Weighted clusters for the transverse-field Ising ferromagnet on the doubled simple cubic lattice, J = (−1, −1), h = 4

Spins 1/2 with Pauli matrices X, Y, Z sit on the infinite doubled simple cubic lattice (two copies, or layers, joined site by site). Its 3D cell has two sites (A1, A2), and A1(1,0,0) is A1 shifted by (1,0,0) cells. Each cell's seven bonds form two symmetry classes:
class 1, J₁ = −1: A1–A1(1,0,0), A1–A1(0,1,0), A1–A1(0,0,1), A2–A2(1,0,0), A2–A2(0,1,0), A2–A2(0,0,1) (in a layer, making separate nets)
class 2, J₂ = −1: A1–A2 (rungs, making dimers)
H = Σ J ZᵢZⱼ − h Σ Xᵢ counts each bond once, with h = 4. Bound the ground-state energy per site, e.

Bounds are rounded outwards (lower ones down, upper ones up). Unless stated otherwise, gaps and percentages come from the printed numbers.

Let z₁, z₂ be the means of ⟨ZZ⟩ over each class and x that of ⟨X⟩ over the sites. Then e = −3z₁ − 0.5 z₂ − 4x. A site's X term anticommutes with its half of its bonds, of norm 3.5. Their squares add, so e ≥ −√(4² + 3.5²) ≥ −5.3151.

Any state bounds e from above. These repeat a unit along the given cell vectors, perhaps with commuting or disjoint gates on top, so that interval arithmetic can evaluate them on the infinite lattice.
optimized unit | repeated by | e ≤
two unentangled spins | (1,0,0) (0,1,0) (0,0,1) | −4.6428
two spins with 7 commuting gates exp(−iθSᶻSᶻ), one a bond, in local axes | (1,0,0) (0,1,0) (0,0,1) | −4.6585
one 16-site cluster | (2,0,0) (1,0,−2) (0,2,0) | −4.6517
one 16-site cluster joined by four 4-site gates | (2,0,0) (1,0,−2) (0,2,0) | −4.6565

For Anderson's cluster bound, spread one cell's total couplings, −6 for z₁, −1 for z₂ and −8 for x, over the matching terms in a cluster, to make an operator W. Averaged over its symmetry copies, ⟨W⟩ = 2e in the ground state, so e ≥ λ/2 for its lowest eigenvalue λ. The weights can be tuned, and other terms added with weights that cancel over equivalent places, since neither changes that average. These are six of 40 clusters tried with tuned weights, each the best trade-off of bound and simplicity in its size range, except IV, picked as a weaker contrast:
I, a class-1 square with one of its 20 neighbours: A1, A1(1,0,0), A1(1,1,0), A1(0,1,0), A2(0,1,0)
II, A1 with six of its seven neighbours: A1, A1(−1,0,0), A2, A1(0,1,0), A1(0,−1,0), A1(0,0,1), A1(0,0,−1)
III, A1 with its seven neighbours: A1, A2, A1(1,0,0), A1(−1,0,0), A1(0,1,0), A1(0,−1,0), A1(0,0,1), A1(0,0,−1)
IV, a class-1 square with four of its 20 neighbours: A1, A1(1,0,0), A1(1,1,0), A1(0,1,0), A2, A2(1,0,0), A2(0,1,0), A2(1,1,0)
V, A1 with its seven neighbours and two further sites: A1, A1(−1,0,0), A1(1,0,0), A2, A1(0,1,0), A1(0,−1,0), A1(0,0,1), A1(0,0,−1), A2(1,0,0), A2(−1,0,0)
VI, a class-2 bond with its twelve neighbours: A1, A2, A1(1,0,0), A1(−1,0,0), A1(0,1,0), A1(0,−1,0), A1(0,0,1), A1(0,0,−1), A2(1,0,0), A2(−1,0,0), A2(0,1,0), A2(0,−1,0), A2(0,0,1), A2(0,0,−1)

The table has certified lower bounds on e, with the number of free weights in brackets. The gap is from a row's best bound to the best trial state's energy, relative to that energy's magnitude, 4.6585.
cluster | sites | bonds by class | equal weights | tuned weights | added pair terms | added three-site terms | gap | seconds
I | 5 | 4+1 | −4.9558 | −4.8349 (4) | −4.8336 (9) | −4.8336 (21) | 3.8% | 0.2
II | 7 | 5+1 | −5.0455 | −4.7253 (4) | −4.7253 (12) | −4.7253 (40) | 1.4% | 0.6
III | 8 | 6+1 | −5.0540 | −4.7040 (2) | none free | none free | 0.98% | 0.7
IV | 8 | 8+4 | −4.7799 | none free | none free | none free | 2.6% | 0.2
V | 10 | 8+3 | −4.9453 | −4.6909 (7) | −4.6814 (28) | −4.6786 (128) | 0.43% | 45
VI | 14 | 12+7 | −4.9307 | −4.6772 (2) | −4.6723 (4) | not run | 0.30% | 16
On VI, tuned weights close 93% of the gap from −4.9307 and added pair terms 1.8%. The 7 sites of II beat the 8 of IV by 0.0546.

Number the sites of V from 1 to 10. Each row's terms share its weight evenly.
for | terms | equal weight | mean in a ground state of that W | tuned weight
z₁ | 1–2, 1–3 | −1.5 | 0.682 | −2
z₁ | 1–5, 1–6, 1–7, 1–8 | −3 | 0.613 | −3.8
z₁ | 4–9, 4–10 | −1.5 | 0.602 | −0.2
z₂ | 1–4 | −1/3 | 0.675 | −0.9
z₂ | 2–10, 3–9 | −2/3 | 0.501 | −0.1
x | 1 | −0.8 | 0.345 | −4.1
x | 2, 3 | −1.6 | 0.700 | −1.2
x | 4 | −0.8 | 0.616 | −0.6
x | 5, 6, 7, 8 | −3.2 | 0.778 | −2
x | 9, 10 | −1.6 | 0.742 | −0.1
Equal weights let x be 0.345 on site 1 but 0.778 on the equivalent site 5. Tuning gives these two terms the weights −4.1 and −0.50, and both means become 0.633 in a mixture of the tuned W's lowest states. With these rounded weights, interval Cholesky factorization proves W ≥ −9.3835, so e ≥ −4.6918. The table's −4.6909 comes from a separate certificate, with the weights tuned to seven decimals.

That optimum still tells apart operators that the lattice makes equivalent. Added terms equalize the sets (a), (b) and (c) in turn, each the best of up to four tried, using five of the 21 further free weights.
set | added terms | mean just before its turn | weight
(a) | Y₁Y₉, Y₁Y₁₀ | −0.004 | −0.3
(a) | Y₂Y₄, Y₃Y₄ | −0.034 | −0.01
(a) | Y₄Y₅, Y₄Y₆, Y₄Y₇, Y₄Y₈ | −0.036 | 0.31
(b) | Z₁Z₉, Z₁Z₁₀ | 0.594 | −1.45
(b) | Z₂Z₄, Z₃Z₄ | 0.608 | 0.18
(b) | Z₄Z₅, Z₄Z₆, Z₄Z₇, Z₄Z₈ | 0.608 | 1.27
(c) | Y₁Y₄ | −0.065 | −0.38
(c) | Y₂Y₁₀, Y₃Y₉ | −0.037 | 0.38
The ten earlier weights are now −2.04, −4.07, 0.11, −1.88, 0.88, −5.68, −0.5, −0.1, −1.48, −0.24. With this rounding, W ≥ −9.3667, so e ≥ −4.6834, a gain of 0.0084. With unrounded weights, the three steps bring 22.8%, 39.5% and 37.7% of the gain. The table's −4.6814 comes from a separate certificate, with all 28 free weights tuned to seven decimals.

The best lower bound is the table's entry for VI with added pair terms, whose certificate isn't printed. So −4.6723 ≤ e ≤ −4.6585, which is 0.0157 to 0.0295 below the unentangled state's −4.6428. Quantum Monte Carlo on 1024 sites at temperature 1/10 gives an uncertified −4.6572 ± 0.0012, which is 0.0013 above the upper bound, but within twice its error of it.
uncertified mean | optimum of cluster VI | best trial state | difference × coefficient in e
z₁ | 0.6367 | 0.6599 | −0.0696
z₂ | 0.6223 | 0.6599 | −0.0188
x | 0.6128 | 0.5872 | 0.1024
The last column adds up to 0.0140, which differs from cluster VI's gap of 0.0138 owing to rounding.

Retuning cluster V, without added terms, at other values of h gives these bounds, beside its uncertified means:
h | e ≥ | z₁ | z₂ | x
1 | −3.5716 | 0.98 | 0.98 | 0.14
2 | −3.7877 | 0.92 | 0.92 | 0.29
3 | −4.1543 | 0.80 | 0.80 | 0.45
5 | −5.4201 | 0.39 | 0.37 | 0.81
6 | −6.2864 | 0.25 | 0.22 | 0.91
8 | −8.1726 | 0.13 | 0.12 | 0.97
Used as a trial state at another h, the original ground state has energy e + (−x)(h − 4), which can't be below that row's bound. Since e ≤ −4.6585, h = 5 gives x ≤ (−5.4201 + 4.6585)/(−1) ≤ 0.762 and h = 3 gives x ≥ (−4.1543 + 4.6585)/1 ≥ 0.504.